A lower bound worked in full for 1-azabutadiene (H₂CCHCHNH) with C1–C2 at 2.3 Å, (4e, 4o)

The model geometry is planar Cs, with these bond lengths in Å: C1–C2 1.33; C2–C3 1.46; C3–N 1.26; C1–H1 1.08; C1–H2 1.08; C2–H3 1.08; C3–H4 1.09; N–H5 1.02. Angles: C3–C2–C1 123°, N–C3–C2 128°, H3–C2–C1 121°, H1–C1–C2 122°, H2–C1–C2 121°, H4–C3–C2 116°, H5–N–C3 114°. Dihedrals: N–C3–C2–C1 180°, C3–C2–C1–H1 180°, H5–N–C3–C2 0°. From there C1–C2 is set to 2.3 Å, the pieces moving rigidly. H is the Coulomb Hamiltonian of 4 electrons in the 4 natural orbitals of a ¹A′ CASSCF/6-31G solution, with 13 inner orbitals (12 a′, 1 a″) kept full.

Orbitals (Cs labels; main atomic weights):
1 (a′): σ(C1–C2); C1/C2 2p 76%, C2 2s 12%
2 (a″): π(C1–C2); C1 2p 49%, C2 2p 45%
3 (a″): π*(C1–C2); C1 2p 51%, C2 2p 44%
4 (a′): σ*(C1–C2); C1 2p 36%, C2 2p 34%, C1/C2 2s 27%

With E_pq = Σ_σ a†_pσ a_qσ, and leaving out the constant energy of the nuclei and inner orbitals, H = Σ h_pq E_pq + ½ Σ (pq|rs)(E_pq E_rs − δ_qr E_ps). The integrals below, rounded to whole millihartrees (mEh), define this finite model, whose lower bounds say nothing about the continuum. Those not related to them by permutation symmetry are zero.
h₁₁ = −1659, h₂₂ = −1346, h₃₃ = −1306, h₄₄ = −1432, h₁₄ = −1, h₂₃ = 21
(11|11) = 489, (22|22) = 364, (33|33) = 385, (44|44) = 503, (11|22) = 375, (11|33) = 376, (11|44) = 484, (22|33) = 373, (22|44) = 387, (33|44) = 395
(12|12) = 29, (13|13) = 18, (14|14) = 168, (23|23) = 167, (24|24) = 24, (34|34) = 28
(11|14) = 4, (11|23) = −8, (12|13) = −1, (12|34) = 27, (13|24) = 21, (13|34) = −1, (14|22) = −1, (14|23) = 134, (14|33) = −6, (14|44) = 1, (22|23) = −11, (23|33) = −17, (23|44) = −11, (24|34) = −1

Enclose its lowest singlet energy E by a trial state and a certificate short enough to check.

Energy bounds are rounded outwards (lower ones down, upper ones up), and floors on eigenvalues and the certificate's constant are rounded down. Gaps come from the printed energies.

The determinant Φ with occupations |2200⟩ has E₀ = 2h₁₁ + 2h₂₂ + (11|11) + (22|22) + 4(11|22) − 2(12|12) = −3715. These orthogonal functions have its spin:
E₃₂²Φ/2, with coupling to Φ (23|23) = 167, lies −2h₂₂ + 2h₃₃ − (22|22) + (33|33) − 4(11|22) + 4(11|33) + 2(12|12) − 2(13|13) = 127 above it
E₄₁²Φ/2, with coupling to Φ (14|14) = 168, lies −2h₁₁ + 2h₄₄ − (11|11) + (44|44) − 4(11|22) + 4(22|44) + 2(12|12) − 2(24|24) = 526 above it
E₃₁²E₄₂²Φ/4, with coupling to Φ 0
E₃₁E₄₂Φ, with squared norm 4 and coupling to Φ 4(13|24) − 2(14|23) = −184
On Φ and these, H − E₀ has the lower triangle [0; 167, 127; 168, 0, 526; 0, 168, 167, 651; −184, −322, −322, −184, 832]. The coefficients 1, −0.78, −0.33, 0.21, −0.09 give E ≤ −3715 − 303.8469/1.7938 ≤ −3884.38. Full CI, which is numerically exact, gives E ≤ −3902.010, so the correlation energy E₀ − E is 187.010 mEh.

On 4 electrons, H is a sum over pairs of K = (h + h′)/3 + v, where h and h′ act on the pair's two electrons and v is their repulsion. A singlet has on average 3 singlet and 3 triplet pairs. Each costs at least K's lowest eigenvalue for its spin (the D condition). The normalized pair 11 has 2×(−1659)/3 + 489 = −617.0, and 12 has (−1659 − 1346)/3 + 375 ± 29. Here are K's blocks, as rounded lower triangles, each with a floor on its eigenvalues that was proved by exact elimination.
Singlet 11, 14, 22, 23, 33, 44: [−617.0; 5.2, −378.3; 29.0, 0, −533.3; −1.4, 48.0, −5.7, −344.0; 18.0, −1.4, 167.0, −14.1, −485.7; 168.0, 0.9, 24.0, −1.4, 28.0, −451.7] ≥ −723.5
Singlet 12, 13, 24, 34: [−597.7; −2.0, −594.3; −1.3, 161.0, −515.0; 155.0, −7.3, −5.0, −489.7] ≥ −720.6
Triplet 12, 13, 24, 34: [−655.7; 0, −630.3; 1.3, −107.0, −563.0; −113.0, 5.3, −3.0, −545.7] ≥ −726.7
Triplet 14, 23: [−714.3; 6.0, −678.0] ≥ −715.3
So E ≥ −3×723.5 − 3×726.7 = −4350.6, a gap of 240% of the correlation energy.

Holes give the Q condition. The full shell has the Fock elements F₁₁ = −1659 + 489 + 2×375 − 29 + 2×376 − 18 + 2×484 − 168 = 1085, F₂₂ = −1346 + 364 + 2×375 − 29 + 2×373 − 167 + 2×387 − 24 = 1068, F₃₃ = −1306 + 385 + 2×376 − 18 + 2×373 − 167 + 2×395 − 28 = 1154, F₄₄ = −1432 + 503 + 2×484 − 168 + 2×387 − 24 + 2×395 − 28 = 1383, F₁₄ = −9 and F₂₃ = −43, and the energy tr(h + F) = −1053. Its 4 holes have −F for h and the same repulsion, and form 3 singlet and 3 triplet pairs.
Singlet 11, 14, 22, 23, 33, 44: [−234.3; 9.9, −170.7; 29.0, 0, −348.0; −1.4, 48.0, 4.7, −200.7; 18.0, −1.4, 167.0, −3.8, −384.3; 168.0, 5.7, 24.0, −1.4, 28.0, −419.0] ≥ −537.2
Singlet 12, 13, 24, 34: [−313.7; 5.3, −352.3; 2.0, 161.0, −406.0; 155.0, −4.0, 2.3, −422.7] ≥ −544.3
Triplet 12, 13, 24, 34: [−371.7; 7.3, −388.3; −2.0, −107.0, −454.0; −113.0, 2.0, 4.3, −478.7] ≥ −551.9
Triplet 14, 23: [−506.7; 6.0, −534.7] ≥ −536.0
So E ≥ −1053 − 3×544.3 − 3×551.9 = −4341.6, a gap of 235%.

Subtracting squares first does better. Let γ_pq = ⟨E_pq⟩ and Γ_pq,rs = Σ_στ ⟨a†_pσ a†_qτ a_sτ a_rσ⟩ = Γ_qp,sr = Γ_rs,pq in a real state, so that ⟨H⟩ = Σ h_pq γ_pq + ½ Σ (pr|qs) Γ_pq,rs. ‖B‖² is ⟨B†B⟩ summed over any spin components, P†_pq = a†_p↑a†_q↓ + a†_q↑a†_p↓ (one term if p = q), and σ_pq = a†_p σ a_q with Pauli's matrices.
s₁ = ‖E₁₄ + 0.71E₂₃ + 0.58E₃₂ + 0.36E₄₁‖² = 0.1296γ₁₁ + 0.3364γ₂₂ + 0.5041γ₃₃ + γ₄₄ + 1.1296Γ₁₄,₄₁ + 0.8405Γ₂₃,₃₂ + 0.72Γ₁₁,₄₄ + 1.6712Γ₁₂,₄₃ + 1.8376Γ₁₃,₄₂ + 0.8236Γ₂₂,₃₃
s₂ = ‖E₁₂ + 0.67E₄₃ + 0.17E₁₃ + 0.09E₄₂‖² = 1.0081γ₂₂ + 0.4778γ₃₃ + 0.4606γ₂₃ + Γ₁₂,₂₁ + 0.0289Γ₁₃,₃₁ + 0.0081Γ₂₄,₄₂ + 0.4489Γ₃₄,₄₃ + 0.18Γ₁₂,₂₄ + 0.34Γ₁₂,₃₁ + 0.0306Γ₁₂,₃₄ + 1.34Γ₁₃,₂₄ + 0.2278Γ₁₃,₃₄ + 0.1206Γ₂₄,₄₃
s₃ = ‖E₁₃ + 0.37E₄₂ − 0.26E₁₂ + 0.1E₄₃‖² = 0.2045γ₂₂ + 1.01γ₃₃ − 0.446γ₂₃ + 0.0676Γ₁₂,₂₁ + Γ₁₃,₃₁ + 0.1369Γ₂₄,₄₂ + 0.01Γ₃₄,₄₃ − 0.1924Γ₁₂,₂₄ − 0.52Γ₁₂,₃₁ + 0.74Γ₁₂,₃₄ − 0.052Γ₁₃,₂₄ + 0.2Γ₁₃,₃₄ + 0.074Γ₂₄,₄₃
s₄ = ‖P†₁₁ + 0.29P†₄₄ + 0.24P†₂₂ + 0.1P†₃₃‖² = 1.1517 − γ₁₁ − 0.0576γ₂₂ − 0.01γ₃₃ − 0.0841γ₄₄ + 0.5Γ₁₁,₁₁ + 0.0288Γ₂₂,₂₂ + 0.005Γ₃₃,₃₃ + 0.04205Γ₄₄,₄₄ + 0.24Γ₁₁,₂₂ + 0.1Γ₁₁,₃₃ + 0.29Γ₁₁,₄₄ + 0.024Γ₂₂,₃₃ + 0.0696Γ₂₂,₄₄ + 0.029Γ₃₃,₄₄
s₅ = ‖σ₂₂ − 0.97σ₄₄ − 0.8σ₃₃ + 0.76σ₁₁‖² = 1.7328γ₁₁ + 3γ₂₂ + 1.92γ₃₃ + 2.8227γ₄₄ − 1.7328Γ₁₁,₁₁ − 1.52Γ₁₂,₁₂ − 3.04Γ₁₂,₂₁ + 1.216Γ₁₃,₁₃ + 2.432Γ₁₃,₃₁ + 1.4744Γ₁₄,₁₄ + 2.9488Γ₁₄,₄₁ − 3Γ₂₂,₂₂ + 1.6Γ₂₃,₂₃ + 3.2Γ₂₃,₃₂ + 1.94Γ₂₄,₂₄ + 3.88Γ₂₄,₄₂ − 1.92Γ₃₃,₃₃ − 1.552Γ₃₄,₃₄ − 3.104Γ₃₄,₄₃ − 2.8227Γ₄₄,₄₄

In ⟨H⟩ − 147.7s₁ − 42s₂ − 24s₃ − 51.8s₄ − 2s₅, these coefficients change:
constant: −1.1517×51.8 ≥ −59.66
γ₁₁: −1659 − 0.1296×147.7 + 51.8 − 1.7328×2 ≈ −1629.81
γ₂₂: −1346 − 0.3364×147.7 − 1.0081×42 − 0.2045×24 + 0.0576×51.8 − 3×2 ≈ −1445.95
γ₃₃: −1306 − 0.5041×147.7 − 0.4778×42 − 1.01×24 + 0.01×51.8 − 1.92×2 ≈ −1428.09
γ₄₄: −1432 − 147.7 + 0.0841×51.8 − 2.8227×2 ≈ −1580.99
γ₂₃: 42 − 0.4606×42 + 0.446×24 ≈ 33.36
Γ₁₁,₁₁: 244.5 − 0.5×51.8 + 1.7328×2 ≈ 222.07
Γ₁₂,₁₂: 375 + 1.52×2 = 378.04
Γ₁₂,₂₁: 29 − 42 − 0.0676×24 + 3.04×2 ≈ −8.54
Γ₁₃,₁₃: 376 − 1.216×2 ≈ 373.57
Γ₁₃,₃₁: 18 − 0.0289×42 − 24 − 2.432×2 ≈ −12.08
Γ₁₄,₁₄: 484 − 1.4744×2 ≈ 481.05
Γ₁₄,₄₁: 168 − 1.1296×147.7 − 2.9488×2 ≈ −4.74
Γ₂₂,₂₂: 182 − 0.0288×51.8 + 3×2 ≈ 186.51
Γ₂₃,₂₃: 373 − 1.6×2 = 369.8
Γ₂₃,₃₂: 167 − 0.8405×147.7 − 3.2×2 ≈ 36.46
Γ₂₄,₂₄: 387 − 1.94×2 = 383.12
Γ₂₄,₄₂: 24 − 0.0081×42 − 0.1369×24 − 3.88×2 ≈ 12.61
Γ₃₃,₃₃: 192.5 − 0.005×51.8 + 1.92×2 ≈ 196.08
Γ₃₄,₃₄: 395 + 1.552×2 ≈ 398.1
Γ₃₄,₄₃: 28 − 0.4489×42 − 0.01×24 + 3.104×2 ≈ 15.11
Γ₄₄,₄₄: 251.5 − 0.04205×51.8 + 2.8227×2 ≈ 254.97
Γ₁₁,₂₂: 29 − 0.24×51.8 ≈ 16.57
Γ₁₁,₃₃: 18 − 0.1×51.8 = 12.82
Γ₁₁,₄₄: 168 − 0.72×147.7 − 0.29×51.8 ≈ 46.63
Γ₁₂,₂₄: −0.18×42 + 0.1924×24 ≈ −2.94
Γ₁₂,₃₁: −2 − 0.34×42 + 0.52×24 = −3.8
Γ₁₂,₃₄: 42 − 0.0306×42 − 0.74×24 ≈ 22.95
Γ₁₂,₄₃: 268 − 1.6712×147.7 ≈ 21.16
Γ₁₃,₂₄: 54 − 1.34×42 + 0.052×24 ≈ −1.03
Γ₁₃,₃₄: −2 − 0.2278×42 − 0.2×24 ≈ −16.37
Γ₁₃,₄₂: 268 − 1.8376×147.7 ≈ −3.41
Γ₂₂,₃₃: 167 − 0.8236×147.7 − 0.024×51.8 ≈ 44.11
Γ₂₂,₄₄: 24 − 0.0696×51.8 ≈ 20.39
Γ₂₄,₄₃: −2 − 0.1206×42 − 0.074×24 ≈ −8.84
Γ₃₃,₄₄: 28 − 0.029×51.8 ≈ 26.5
Sharing each, unrounded, among its equal moments gives new integrals, and a new K.
Singlet 11, 14, 22, 23, 33, 44: [−642.41; 5.19, −593.95; 16.57, 0, −590.95; −1.41, 48.00, −7.69, −551.75; 12.82, −1.41, 44.11, −16.18, −559.89; 46.63, 0.94, 20.39, −1.41, 26.50, −544.06] ≥ −662.46
Singlet 12, 13, 24, 34: [−655.76; −4.34, −657.81; −2.80, −2.22, −613.25; 22.06, −14.52, −9.86, −589.81] ≥ −662.47
Triplet 12, 13, 24, 34: [−638.67; −0.54, −633.65; −0.14, 1.19, −638.47; 0.90, −1.85, −1.02, −620.03] ≥ −638.78
Triplet 14, 23: [−584.47; 6.00, −624.67] ≥ −625.55
So E ≥ −59.66 − 3×662.47 − 3×638.78 = −3963.41, a gap of 33%, and with the short trial state −3963.41 ≤ E ≤ −3884.38.

What each square buys, with the weights optimized afresh each time:
square | E ≥ with those up to it | E ≥ with all but it
s₁ | −4039.5 | −4332
s₂ | −4003.4 | −4039.5
s₃ | −3984.1 | −3987.1
s₄ | −3966.3 | −3984.1
s₅ | −3963.3 | −3966.3

A semidefinite program over all squares of aa, a†a† and a†a (DQG) certifies −3906.43 (a gap of 2.4%, in 0.07 s). Adding T1 and T2′, the sums of two squares of cubic operators whose three-electron terms cancel, gives −3902.482 (a gap of 0.25%, in 0.2 s).